Relaxation rate of a kinetically constrained spin chain

In equilibrium the sites of an infinite chain independently hold 0 or 1, with probabilities 1/3 and 2/3. Site i is redrawn at rate 1 in the surroundings 0·00, 0·11, 1·01, 1·10, 1·11 and at rate 2 in the surroundings 0·01 (the dot is site i), and is frozen otherwise. Bound the generator's gap Δ.

All bounds are rounded outwards (lower ones down, upper ones up). The percentage width comes from the printed bounds, as does the percentage after “at least”, which is rounded down.

Minus the generator is H = Σhᵢ, where hᵢ = g(1 − average over site i), and the rate g depends on the context, which is written with a dot for that site. A site with 11 on its right is always mobile, so that string can spread to free any site, and only constants are invariant.

On 2 free sites (in parentheses) between fixed ones, the slowest blocks of H are
0(00,01,10)00: [[4,−2,−2], [−1,1,0], [−1,0,1]]/3, eigenvalues 0, 1/3, 5/3
0(00,01,10,11)01: [[6,−4,−2,0], [−2,2,0,0], [−1,0,3,−2], [0,0,−1,1]]/3, characteristic polynomial x(9x³ − 36x² + 35x − 6), eigenvalues 0, 0.217, 1.18, 2.61
0(00,01,10,11)10 (and 1 more with this spectrum): [[4,0,−4,0], [0,2,0,−2], [−2,0,4,−2], [0,−1,−1,2]]/3, characteristic polynomial x(9x³ − 36x² + 40x − 12), eigenvalues 0, 0.489, 1.16, 2.35
0(00,01,10,11)11: [[6,−2,−4,0], [−1,3,0,−2], [−2,0,4,−2], [0,−1,−1,2]]/3, characteristic polynomial x(x − 1)(3x² − 12x + 10), eigenvalues 0, 1, (6 − √6)/3, (6 + √6)/3
1(00,01,11)00: [[2,−2,0], [−1,3,−2], [0,−1,1]]/3, characteristic polynomial x(9x² − 18x + 7), eigenvalues 0, (3 − √2)/3, (3 + √2)/3
1(00,01,10,11)10: [[2,0,−2,0], [0,2,0,−2], [−1,0,3,−2], [0,−1,−1,2]]/3, characteristic polynomial x(x − 1)(3x² − 6x + 2), eigenvalues 0, (3 − √3)/3, 1, (3 + √3)/3

On 3 free sites, the slowest blocks of H are
0(000,001,010,011,100,101,111)00: [[6,−2,−2,0,−2,0,0], [−1,5,0,0,0,−4,0], [−1,0,1,0,0,0,0], [0,0,0,2,0,0,−2], [−1,0,0,0,3,−2,0], [0,−2,0,0,−1,5,−2], [0,0,0,−1,0,−1,2]]/3, characteristic polynomial x(729x⁶ − 5832x⁵ + 17496x⁴ − 24786x³ + 17073x² − 5178x + 506), eigenvalues 0, 0.180, 0.474, 1.05, 1.26, …
0(000,001,010,011,100,101,110,111)01: [[8,−4,−2,0,−2,0,0,0], [−2,6,0,0,0,−4,0,0], [−1,0,3,−2,0,0,0,0], [0,0,−1,3,0,0,0,−2], [−1,0,0,0,5,−4,0,0], [0,−2,0,0,−2,6,0,−2], [0,0,0,0,0,0,2,−2], [0,0,0,−1,0,−1,−1,3]]/3, eigenvalues 0, 0.429, 0.553, 1.09, 1.71, …
1(000,001,010,011,100,101,110,111)00: [[4,−2,−2,0,0,0,0,0], [−1,3,0,0,0,−2,0,0], [−1,0,3,0,0,0,−2,0], [0,0,0,2,0,0,0,−2], [0,0,0,0,2,−2,0,0], [0,−1,0,0,−1,4,0,−2], [0,0,−1,0,0,0,1,0], [0,0,0,−1,0,−1,0,2]]/3, characteristic polynomial x(x − 1)(81x⁶ − 486x⁵ + 1089x⁴ − 1128x³ + 542x² − 104x + 4), eigenvalues 0, 0.0504, 0.384, 0.622, 1, …

A short certificate, checked exactly, is M = 0.35{h₁,h₂} + 0.4{h₂,h₃} + 0.25{h₃,h₄} + 0.5{h₁,h₃} + 0.5{h₂,h₄} + {h₁,h₄} + ΣᵢΣ_P aᵢ(P) g(P) Pᵢ ≥ 0, where h = Σg(P) P, with one projector P for each context:
context | g | a₁, a₂, a₃, a₄ | g − Σa
0·00 | 1 | 0, −0.15, 0.5, 0.43 | 0.22
0·01 | 2 | 0.4, 0.8, 0.3, 0.28 | 0.22
0·11 | 1 | 0.65, −0.1, 0.15, 0.08 | 0.22
1·01 | 1 | 0.17, 0.41, 0.18, 0.02 | 0.22
1·10 | 1 | −0.1, 0.35, 0.39, 0.14 | 0.22
1·11 | 1 | 0.4, 0.25, 0.15, −0.02 | 0.22
The anticommutators have total weight 1 at each distance up to 3, as in H², and farther terms commute and have products ≥ 0. So the translates of M add up to at most H² − 0.22H, and Δ ≥ 0.22.

Upper bounds. A test function Σₓe^(ikx)uₓ gives Δ ≤ f/S, its Dirichlet form over its variance, per site. Below, [w] is 1 where the string w occurs and 0 elsewhere. For u = [0] at k = 0, f sums probability × rate × |change|² over one direction of each move that contributes: 0(1→0)00 2/81 × 1/3 × 1; 0(1→0)01 4/81 × 2/3 × 1; 0(1→0)11 8/81 × 1/3 × 1; 1(1→0)01 8/81 × 1/3 × 1; 1(1→0)1 8/27 × 1/3 × 1. S is the Fourier sum of the covariances at all distances, and both come from unrounded values. The best few distinct bounds from each length of string, with k the best multiple of π/2 or π/3 for each u:
u | mean | covariance at distance 0, 1, … | k | S | f | Δ ≤
[0] | 1/3 | 2/9 | 0 | 2/9 | 50/243 | 25/27
[01] | 2/9 | 14/81, −4/81 | π | 22/81 | 22/81 | 1
[11] | 4/9 | 20/81, 8/81 | 0 | 4/9 | 112/243 | 28/27
[100] | 2/27 | 50/729, −4/729, −4/729 | π | 50/729 | 58/729 | 29/25
[110] | 4/27 | 92/729, −16/729, −16/729 | π/2 | 124/729 | 16/81 | 36/31
[1100] | 4/81 | 308/6561, −16/6561, −16/6561, −16/6561 | π | 340/6561 | 16/243 | 108/85
[11011] | 16/243 | 0.0615, −256/59049, −256/59049, 320/59049, … | 2π/3 | 1552/19683 | 7024/59049 | 439/291
[111111] | 64/729 | 0.0801, 0.0508, 0.0313, 0.0183, … | 0 | 0.3079 | 0.5543 | 1.81
Optimizing u on 2, 3, 7, 9 sites (2, 4, 64, 256 parameters, 0.4 s) gives Δ ≤ 0.920, 0.732, 0.6857, 0.6853 at k = 0, π, π, π.

Lower bounds. Let εₘ be the least nonzero level of m consecutive terms with the worst fixed boundary. Terms more than 2 apart commute, so their products are ≥ 0, and ‖h‖ ≤ 2. Squaring the block and adding its translates, as Knabe did, then gives Δ ≥ (mεₘ − 2² × 2)/(m − 2), which no length below makes positive. More flexibly, a semidefinite program makes Σᵢⱼhᵢhⱼ/(m − |i − j|) − γΣhᵢ/m + Y⊗1 − 1⊗Y ≥ 0 on the block, where Y acts on the excited states of m − 1 terms, within each class of strings that they connect. Over all translates Y cancels and only distant products are missing, so H² ≥ γH and Δ ≥ γ.
m | largest matrix | εₘ ≥ | that boundary | unknowns in Y | γ | seconds
3 | 8 | 0.0503 | 1…00 | 42 | 0.0970 | 0.04
4 | 16 | 0.0516 | 1…00 | 217 | 0.610 | 0.07
5 | 32 | 0.0525 | 1…00 | 960 | 0.6791 | 0.4
6 | 64 | 0.0526 | 1…00 | 3968 | 0.6842 | 11
7 | 128 | 0.0526 | 1…00 | – | not run | 0.09
8 | 256 | 0.0526 | 1…00 | – | not run | 0.4

What mattered at m = 5. Each version of that inequality is limited by a worst block state (uncertified), whose products at distance 0, 1, … add up to about the best γ, in units of its energy. With Y = 0 it has <1, 7, 33, 35, 25% of its energy on successive terms, whereas Y forces equal shares.
version | % of its energy in the leading contexts | products by distance | γ
Y = 0 | 0·00: 60, 1·01: 18, 1·10: 17, 0·01: 3, the rest: 2 | 1.026, −0.994, −0.291, 0.018, 0.001 | none
no products beyond distance 2 | 1·01: 49, 1·10: 18, 0·01: 14, 0·00: 10, the rest: 9 | 1.138, −0.285, −0.392 | 0.461
full | 1·01: 31, 1·10: 18, 1·11: 17, 0·11: 12, the rest: 22 | 1.117, −0.233, −0.264, 0.050, 0.009 | 0.6791

So 0.6842 ≤ Δ ≤ 0.6853, a width of 0.16% of the upper bound. The level ε₈ ≤ 0.0527, with ≈0, ≈0, ≈0, <1, 7, 29, 39, 25% of its energy on successive terms, lies at least 92% below Δ: the ends put it inside the bulk gap.